Testing a 2-RDM bound against second-order perturbation theory: 8 electrons in 7 orbitals of borinic acid with its B–O–H5 angle at 160°

Borinic acid (BH₃O, SMILES BO), with its B–O–H5 angle set to 160°. It lies in the xy plane. Bond lengths in Å: B–H3 1.17; B–H4 1.18. We keep 8 electrons in 7 localized RHF/6-31G orbitals, and freeze the other 8. Filled in the mean field: 1 = σ(B–H4), 2 = σ(B–H3), 3 = pz(O), 4 = p(O). Empty: 5 = pz(B), 6 = σ*(B–H4), 7 = σ*(B–H3).

H = Σ h_pq E_pq + ½ Σ (pq|rs)(E_pq E_rs − δ_qr E_ps), where E_pq = a_p†a_q + b_p†b_q, and a and b annihilate up and down electrons. Our bounds are for this finite model, defined by these rounded integrals, with h_pq = h_qp, (pq|rs) = (qp|rs) = (rs|pq) and all others zero. Repulsion integrals under 12 were replaced by their mean field. All energies are in millihartree.
h11 = −2923, h22 = −2967, h33 = −3579, h44 = −3648, h55 = −2786, h66 = −2214, h77 = −2229, h12 = −77, h14 = −60, h16 = −265, h17 = 7, h24 = 70, h26 = 22, h27 = −253, h35 = 204, h46 = 138, h47 = −109, h67 = 69
(11|11) = 634, (11|22) = 329, (11|33) = 273, (11|44) = 258, (11|55) = 399, (11|66) = 589, (11|77) = 358, (22|22) = 636, (22|33) = 280, (22|44) = 274, (22|55) = 400, (22|66) = 359, (22|77) = 590, (33|33) = 684, (33|44) = 649, (33|55) = 396, (33|66) = 303, (33|77) = 306, (44|44) = 781, (44|55) = 368, (44|66) = 294, (44|77) = 302, (55|55) = 471, (55|66) = 413, (55|77) = 413, (66|66) = 592, (66|77) = 384, (77|77) = 592
(15|15) = 34, (16|16) = 140, (17|17) = 20, (25|25) = 33, (26|26) = 19, (27|27) = 140, (34|34) = 39, (35|35) = 75, (46|46) = 18, (47|47) = 15, (56|56) = 28, (57|57) = 28, (67|67) = 22
(11|16) = −51, (11|17) = −12, (11|26) = 32, (11|27) = 69, (11|35) = 45, (11|46) = 32, (11|47) = −12, (22|16) = 69, (22|17) = 33, (22|26) = −12, (22|27) = −51, (22|35) = 43, (22|47) = −26, (33|16) = 47, (33|17) = −15, (33|26) = −16, (33|27) = 45, (33|35) = −132, (33|46) = −55, (33|47) = 50, (33|67) = −38, (44|16) = 42, (44|17) = −16, (44|24) = −12, (44|26) = −20, (44|27) = 38, (44|35) = −132, (44|46) = −77, (44|47) = 71, (44|67) = −44, (55|12) = 12, (55|16) = 74, (55|27) = 74, (55|35) = 24, (66|16) = −48, (66|26) = 23, (66|27) = 73, (66|35) = 39, (66|46) = 27, (77|16) = 73, (77|17) = 24, (77|27) = −48, (77|35) = 38, (77|47) = −23
(14|16) = 14, (15|25) = 18, (15|56) = 27, (15|57) = 15, (16|27) = 21, (17|67) = 15, (24|27) = −13, (25|56) = 15, (25|57) = 27, (26|67) = 15, (34|45) = −15, (35|46) = 28, (35|47) = −25, (46|47) = −15, (56|57) = 13

To see why a bound on the energy E of the lowest singlet is loose, we weaken the correlation. Let F = Σ ε_p n_p, where ε is the diagonal of the Fock matrix, and replace H by F + λ(H − F). Does the bound get the energy right to second order in λ, and which conditions make it do so? The variational 2-RDM (two-electron reduced density matrix) lower bound, or bootstrap, is a semidefinite program. Its unknowns are the one- and two-body moments (expectation values), and it minimizes ⟨H⟩ under conditions that the true state meets. The moments that it finds, the minimizer, need not be those of any state. They can be taken real, and averaged over spin rotations and the changes of orbitals' signs that leave H unchanged. We start with the sum rules ⟨N⟩ = 8, ⟨E_pq N⟩ = 8⟨E_pq⟩ and ⟨S²⟩ = 0, and with ⟨O†O⟩ ≥ 0 for every O that removes two electrons (the P condition), adds two (Q) or moves one (G). At each step we try further conditions, shortlist them by their results, and from that list keep the cheapest that gains at least half as much as the best, as λ → 0 when we aim at weak coupling and otherwise at λ = 1.

For orbital 1, say, α1 = a1†a1, β1 = b1†b1, α1′ = 1 − α1, n1 = E11, m1 = 2 − n1, S1 is its spin, and s1 and d1 project on single and double occupation. A configuration lists the number of electrons in each orbital. The upper bound comes from a trial state, here the lowest singlet eigenvector, at −15360.369. Its main configurations, with their weights rounded down, are 2222000 97.5%, 0222020 0.66%, 2022002 0.65%, 2202200 0.48%, 2212100 0.16%, 2211110 0.10%. Numbers are computed in floating point unless they are called proved. Proved bounds are rounded outwards. Unproved energies and gains can be off by 1 in their last digit, as we round them so that they add up. Working uses the printed numbers, an expectation value given without working uses the unrounded moments, and a 0 may be a small number rounded.

The ε_p = h_pp + Σ_i [2(pp|ii) − (pi|pi)], summed over filled i, are −569, −565, −530, −544, 198, 699 and 708. The mean-field determinant has ⟨H⟩ = −15325.
Second-order perturbation theory lowers the energy by λ² times the sum over excitations of a squared matrix element divided by the rise in F. That is 140²/2536 ≈ 7.73 for 11→66, 140²/2546 ≈ 7.70 for 22→77, 75²/1456 ≈ 3.86 for 33→55, 4·28²/1971 ≈ 1.59 for 34→56, 4·25²/1980 ≈ 1.26 for 34→57, 34²/1534 ≈ 0.75 for 11→55, 33²/1526 ≈ 0.71 for 22→55, 4·21²/2541 ≈ 0.69 for 12→67 and 1.14 for the rest, which add up to 25.43.

At λ = 1, ½ and ¼, the lowest singlet's energy less the determinant's, divided by λ², is −35.369, −29.222 and −27.124. The gaps that P, Q and G leave, divided by λ², are 4.671, 2.631 and 2.203. Their limit as λ → 0 comes from another semidefinite program, for the first- and second-order changes in the moments, and is 1.985. It isn't zero, so P, Q and G get even the second-order energy wrong.

Step 1. We aim at weak coupling, and look at λ = ¼, with the lowest eigenvector there as the trial state. We show a few of the moments, rounded, in units of 10⁻⁶. We mostly pick ones that differ a lot from the trial state's, or that a test below depends on.
moment | meaning | trial state | minimizer
d6 | σ*(B–H4) doubly occupied | 232 | 259
m1m2 | holes in σ(B–H4) times holes in σ(B–H3) | 39 | 388
m1n5 | holes in σ(B–H4) times electrons in pz(B) | 175 | 501
m1n6 | holes in σ(B–H4) times electrons in σ*(B–H4) | 921 | 1029
m4n6 | holes in p(O) times electrons in σ*(B–H4) | 72 | 211
S5·S6 | spin correlation of pz(B) and σ*(B–H4) | 0 | 25
E51E52 | electrons from σ(B–H4) to pz(B) and from σ(B–H3) to pz(B) | −6365 | −13085
Against the trial state, the minimizer changes the terms of H that move no electrons by +0.144. Among the others, it saves most on moving two electrons from σ(B–H4) and σ(B–H3) to pz(B) (−0.060), then two electrons from p(O) to σ*(B–H4) and σ*(B–H3) (−0.039), then a pair from σ(B–H4) to σ*(B–H4) (−0.037).
With K = n5 + n6 + n7 electrons excited, ⟨K(K − 1)⟩/⟨K⟩ would be 1 for double excitations alone. It is 1.00 in the trial state and 1.79 in the minimizer, whose excitations come in larger bunches.

To leading order, a double excitation's probability is the square of its amplitude, the moment that moves two electrons from given filled to given empty spin orbitals. So the sum of those squares, divided by half the number of excited electrons, should be at most 1 to that order. It is 0.996 in the trial state and 1.115 in the minimizer, which gets more amplitude than it pays for in excited electrons.

To find the numbered tests, we scan thousands of simple inequalities at the minimizer, and pick a few that it breaks, favouring short ones with a large estimated gain.

(1) X = α1′ + β4′ − β6 takes integer values, so X(X − 1) ≥ 0.
⟨½X(X − 1)⟩ = ⟨β6 + α1′β4′ − α1′β6 − β4′β6⟩ = 275 + 21 − 255 − 66 = −25, which is impossible. The trial state gives 12.7. Mixing in 25/37.7 ≈ 66% of the trial state would repair it, so alone it can close at most that much of the gap.

(2) W = 2 S4·S6 − S5·S6 vanishes unless σ*(B–H4) has an unpaired electron. If only orbital 4 has one too, W ≥ −3/2, and if only 5 has, W ≥ −¼. If both have, W is ¼ in the quartet and −¼ ± ½√7 in the doublets. So, rounding down, W ≥ −(13/8) s6.
⟨(13/8) s6 + 2 S4·S6 − S5·S6⟩ = (13/8)(33) + 2(−40) − 25 ≈ −51, which is impossible. The trial state gives 43. So alone it can close at most 51/94 ≈ 54% of the gap.

Erdahl's T1 condition is ⟨O†O + OO†⟩ ≥ 0 for any sum O of products of three annihilators. The three-body terms cancel. T2 is like T1, but for products of a creator followed by two annihilators. T2′ extends T2 by letting each of its two squares add its own single annihilators, on any of the same orbitals, to O. Braces limit O to some orbitals. Three sets in braces give the orbitals for each of O's three factors. Doublet or quartet limits O to that spin.
A condition's cost is its number of Lagrange multipliers: one for an equation or inequality, and r(r + 1)/2 for each spin block with r rows, which makes 3724 for P, Q and G.
Several candidates are chosen in advance, with each factor on all the filled or all the empty orbitals. They include two blocks of T2′ that we already expect, together, to get the second order right. To search for good orbitals for another condition, we estimate the gains of many choices at the λ that we look at, solve with up to three of the most promising, and list the best at that λ. Other candidates may just take the orbitals of a numbered test. In all we solve with 18 conditions, and list 13.
condition | cost | gap/λ² at 1 | at ½ | at ¼ | as λ → 0
(1) alone | 1 | 4.613 | 2.555 | 2.135 | 1.932
(2) alone | 1 | 4.617 | 2.555 | 2.157 | 1.973
T1 on {1,2}{4,5}{2,3,6,7} | 570 | 3.025 | 1.424 | 1.145 | 1.104
T2′ on {1,2,5} | 606 | 3.657 | 1.898 | 1.555 | 1.421
quartet T1 | 630 | 3.216 | 1.600 | 1.367 | 1.259
T2 on {1,2,3,4}†{5,6,7}{5,6,7} | 744 | 4.671 | 2.631 | 2.203 | 1.985
T1 on {1,2,4,6,7} | 875 | 2.363 | 1.369 | 1.180 | 1.074
T2′ on {1,2,6}†{1,2}{2,6,7} | 981 | 3.013 | 1.335 | 1.055 | 0.915
T2′ on {1,2,3,4}†{5,6,7}{5,6,7} | 1353 | 3.315 | 1.436 | 1.035 | 0.880
T2′ on {5,6,7}†{1,2,3,4}{1,2,3,4} | 2124 | 3.701 | 1.245 | 0.560 | 0.039
T2 on {5,6,7}†{1,2,3,4}{5,6,7} | 3294 | 3.906 | 2.188 | 1.825 | 1.647
T2′ on {1,2,3,4}†{5,6,7}{5,6,7} plus T2′ on {5,6,7}†{1,2,3,4}{1,2,3,4} | 3477 | 2.563 | 0.713 | 0.289 | 0.000
T2 on {1,2,3,4}†{1,2,3,4}{5,6,7} | 5832 | 3.345 | 1.730 | 1.422 | 1.241
The cheapest that gets the second order right, to these digits, is T2′ on {1,2,3,4}†{5,6,7}{5,6,7} plus T2′ on {5,6,7}†{1,2,3,4}{1,2,3,4}. We keep T2′ on {1,2,6}†{1,2}{2,6,7}.

Step 2. We aim at weak coupling, and look at λ = ¼, with the lowest eigenvector there as the trial state.
moment | meaning | trial state | minimizer
d7 | σ*(B–H3) doubly occupied | 230 | 265
n6 | electrons in σ*(B–H4) | 538 | 507
m2n6 | holes in σ(B–H3) times electrons in σ*(B–H4) | 33 | 367
n6n7 | electrons in σ*(B–H4) times electrons in σ*(B–H3) | 23 | 417
E72² | a pair from σ(B–H3) to σ*(B–H3) | −29916 | −31244
⟨K(K − 1)⟩/⟨K⟩ is 1.77, against 1.00 in the trial state.

The ratio of squared amplitudes to excited pairs is now 1.044.

(3) X = α1′ + α7 − α6 takes integer values, so X(X − 1) ≥ 0.
⟨½X(X − 1)⟩ = ⟨α6 − α1′α6 + α1′α7 − α6α7⟩ = 254 − 244 + 63 − 106 = −33, which is impossible. The trial state gives 38. So alone it can close at most 33/71 ≈ 46% of the gap.

(4) The spin of σ*(B–H3) can't pair fully with σ(B–H3) and p(O) at once. They have spin j ≤ 1, and its product with a spin ½ is at least −(j + 1)/2. So S7·(S2 + S4) ≥ −s7.
⟨s7 + S2·S7 + S4·S7⟩ = 28 + (−9) + (−27) = −8, which is impossible. The trial state gives 19.3.

We can ask that a few orbitals have a positive reduced density matrix, with only the electron numbers and spins that the other orbitals can complete. Its higher moments are new unknowns, shared with any other condition on those orbitals.
We solve with 12 conditions, and list 9.
condition | cost | gap/λ² at 1 | at ½ | at ¼ | as λ → 0
(3) alone | 1 | 2.984 | 1.225 | 0.950 | 0.821
density matrix of {2,4,7} | 105 | 2.823 | 1.281 | 1.003 | 0.867
density matrices of {1,2,5}, {1,2,6}, {1,6,7} and {4,6,7} | 420 | 1.863 | 0.591 | 0.369 | 0.256
density matrix of {1,2,6,7} | 902 | 1.396 | 0.421 | 0.275 | 0.258
T2′ on {1,2,3,4}†{5,6,7}{5,6,7} | 1353 | 2.560 | 0.929 | 0.654 | 0.556
T2′ on {4,6,7}†{1,4,7}{1,6,7} | 1446 | 2.256 | 0.888 | 0.640 | 0.503
T2′ on {5,6,7}†{1,2,3,4}{1,2,3,4} | 2124 | 2.246 | 0.692 | 0.311 | 0.019
T2 on {5,6,7}†{1,2,3,4}{5,6,7} | 3294 | 2.555 | 1.114 | 0.830 | 0.690
T2′ on {1,2,3,4}†{5,6,7}{5,6,7} plus T2′ on {5,6,7}†{1,2,3,4}{1,2,3,4} | 3477 | 1.763 | 0.430 | 0.175 | 0.000
The cheapest that gets the second order right, to these digits, is T2′ on {1,2,3,4}†{5,6,7}{5,6,7} plus T2′ on {5,6,7}†{1,2,3,4}{1,2,3,4}. We keep the density matrices of {1,2,5}, {1,2,6}, {1,6,7} and {4,6,7}.

Step 3. We aim at full strength, and look at λ = 1. The unit is now 10⁻⁵.
moment | meaning | trial state | minimizer
n5 | electrons in pz(B) | 1759 | 2416
m1n5 | holes in σ(B–H4) times electrons in pz(B) | 437 | 1507
m4n7 | holes in p(O) times electrons in σ*(B–H3) | 122 | 512
E53 | an electron from pz(O) to pz(B) | 5317 | 5771
E73E36 | electrons from pz(O) to σ*(B–H3) and from σ*(B–H4) to pz(O) | −56 | 119
Against the trial state, the minimizer changes the terms of H that move no electrons by +4.34. Among the others, it saves most on moving an electron from pz(O) to pz(B) (−0.55), then two electrons from pz(O) and p(O) to pz(B) and σ*(B–H4) (−0.55), then a pair from pz(O) to pz(B) (−0.53).
⟨K(K − 1)⟩/⟨K⟩ is 1.62, against 1.00 in the trial state.

(5) X = α2′ + α4′ − α7 takes integer values, so X(X − 1) ≥ 0.
⟨½X(X − 1)⟩ = ⟨α7 + α2′α4′ − α2′α7 − α4′α7⟩ = 779 + 75 − 745 − 143 = −34, which is impossible. The trial state gives 11.5.

(6) This tests the amplitude for moving an electron from σ*(B–H4) to σ*(B–H3) with the T2 operators u = b6†a2a7, v = b3†a2a3 and w = b5†a2a5, writing (u,v) for ⟨u†v + vu†⟩.
(u,u) = ⟨α2β6′α7 + α2′β6α7′⟩ = ⟨α7 + α2′β6 − α2′α7 − β6α7⟩ = 779 + 76 − 745 − 86 = 24
(v,v) = ⟨α2α3β3′ + α2′α3′β3⟩ = ⟨β3′ + α2′α3′ − α2′β3′ − α3′β3′⟩ = 808 + 98 − 100 − 564 = 242
(w,w) = ⟨α2α5β5′ + α2′α5′β5⟩ = ⟨α5 − α2′α5 + α2′β5 − α5β5⟩ = 1208 − 335 + 316 − 914 = 275
(u,v) = ⟨−a7†b3†b6a3⟩ = −72
(u,w) = ⟨−a7†b5†b6a5⟩ = −3
(v,w) = ⟨−a3†b5†b3a5⟩ = −213
For O = 6u + 4v + 3w, (O,O) = 36(24) + 16(242) + 9(275) + 48(−72) + 36(−3) + 24(−213) = −1465, which is impossible. The trial state gives 2567. So alone it can close at most 1465/4032 ≈ 36% of the gap.

We solve with 13 conditions, and list 8.
condition | cost | gap/λ² at 1 | at ½ | at ¼ | as λ → 0
(6) alone | 1 | 1.842 | 0.568 | 0.359 | 0.256
(5) for every choice of orbitals | 35 | 1.731 | 0.509 | 0.320 | 0.230
T1 on {1,2,3,4}{5,6,7}{5,6,7} | 744 | 1.719 | 0.563 | 0.332 | 0.211
density matrix of {1,2,6,7} | 902 | 1.226 | 0.353 | 0.198 | 0.121
T1 on {1,2,4,5,6,7} | 2695 | 1.009 | 0.362 | 0.244 | 0.191
T2′ on {1,2,6,7} | 2928 | 1.586 | 0.508 | 0.305 | 0.199
T2 on {5,6,7}†{1,2,3,4}{5,6,7} | 3294 | 1.811 | 0.583 | 0.360 | 0.255
T2 on {1,2,3,4}†{1,2,3,4}{5,6,7} | 5832 | 1.762 | 0.570 | 0.360 | 0.255
The tightest as λ → 0 is the density matrix of {1,2,6,7}, but at λ = 1 it is T1 on {1,2,4,5,6,7}. We keep the density matrix of {1,2,6,7}.

Step 4. We aim at full strength, and look at λ = 1. The unit is now 10⁻⁴.
moment | meaning | trial state | minimizer
m1n5 | holes in σ(B–H4) times electrons in pz(B) | 44 | 116
n5n6 | electrons in pz(B) times electrons in σ*(B–H4) | 14 | 74
n5n7 | electrons in pz(B) times electrons in σ*(B–H3) | 12 | 70
E53 | an electron from pz(O) to pz(B) | 532 | 573
E53² | a pair from pz(O) to pz(B) | −1388 | −1450
Against the trial state, the minimizer changes the terms of H that move no electrons by +3.08. Among the others, it saves most on moving a pair from pz(O) to pz(B) (−0.47), then an electron from pz(O) to pz(B) (−0.40), then two electrons from pz(O) and p(O) to pz(B) and σ*(B–H4) (−0.32).
⟨K(K − 1)⟩/⟨K⟩ is 1.48, against 1.00 in the trial state.

We solve with 10 conditions, and list 6.
condition | cost | gap/λ² at 1 | at ½ | at ¼ | as λ → 0
T1 on {1,2,3,4}{5,6,7}{5,6,7} | 744 | 1.116 | 0.243 | 0.100 | 0.033
T2 on {1,4,6,7} | 2380 | 1.121 | 0.261 | 0.127 | 0.069
T1 on {4,5,6,7}{1,2,4,6,7}{1,2,5,6,7} | 2556 | 0.757 | 0.228 | 0.124 | 0.077
T2′ on {1,4,6,7} | 2928 | 1.067 | 0.243 | 0.113 | 0.063
T2 on {5,6,7}†{1,2,3,4}{5,6,7} | 3294 | 1.200 | 0.353 | 0.198 | 0.121
T2 on {1,2,3,4}†{1,2,3,4}{5,6,7} | 5832 | 1.131 | 0.317 | 0.173 | 0.110
The tightest as λ → 0 is T1 on {1,2,3,4}{5,6,7}{5,6,7}, but at λ = 1 it is T1 on {4,5,6,7}{1,2,4,6,7}{1,2,5,6,7}. We keep T1 on {4,5,6,7}{1,2,4,6,7}{1,2,5,6,7}.

At λ = 1 the gap is now 0.757, and the error in the second-order energy has gone from 1.985 to 0.077. Leaving out each addition in turn would lose 0.000, 0.052, 0.255 and 0.469 at λ = 1. For comparison, P, Q and G would leave 1.089 with all of T1 at a cost of 6958, or 0.033 with all of T2′ at a cost of 74781.

For the conditions that we kept, the Lagrange multipliers write H as a constant plus terms with nonnegative expectation values (a sum-of-squares certificate, too long to print). Rounding them and the trial state, checking in exact arithmetic and rounding the result outwards proves −15361.126 ≤ E ≤ −15360.369.
Evaluating the certificate in the trial state shows where the remaining gap is, rounded so as to add up: 0.070 in P, 0.141 in Q, 0.159 in G, 0.070 in the density matrices of {1,2,5}, {1,2,6}, {1,6,7} and {4,6,7}, 0.066 in the density matrix of {1,2,6,7} and 0.251 in T1 on {4,5,6,7}{1,2,4,6,7}{1,2,5,6,7}. The other condition has under 0.001.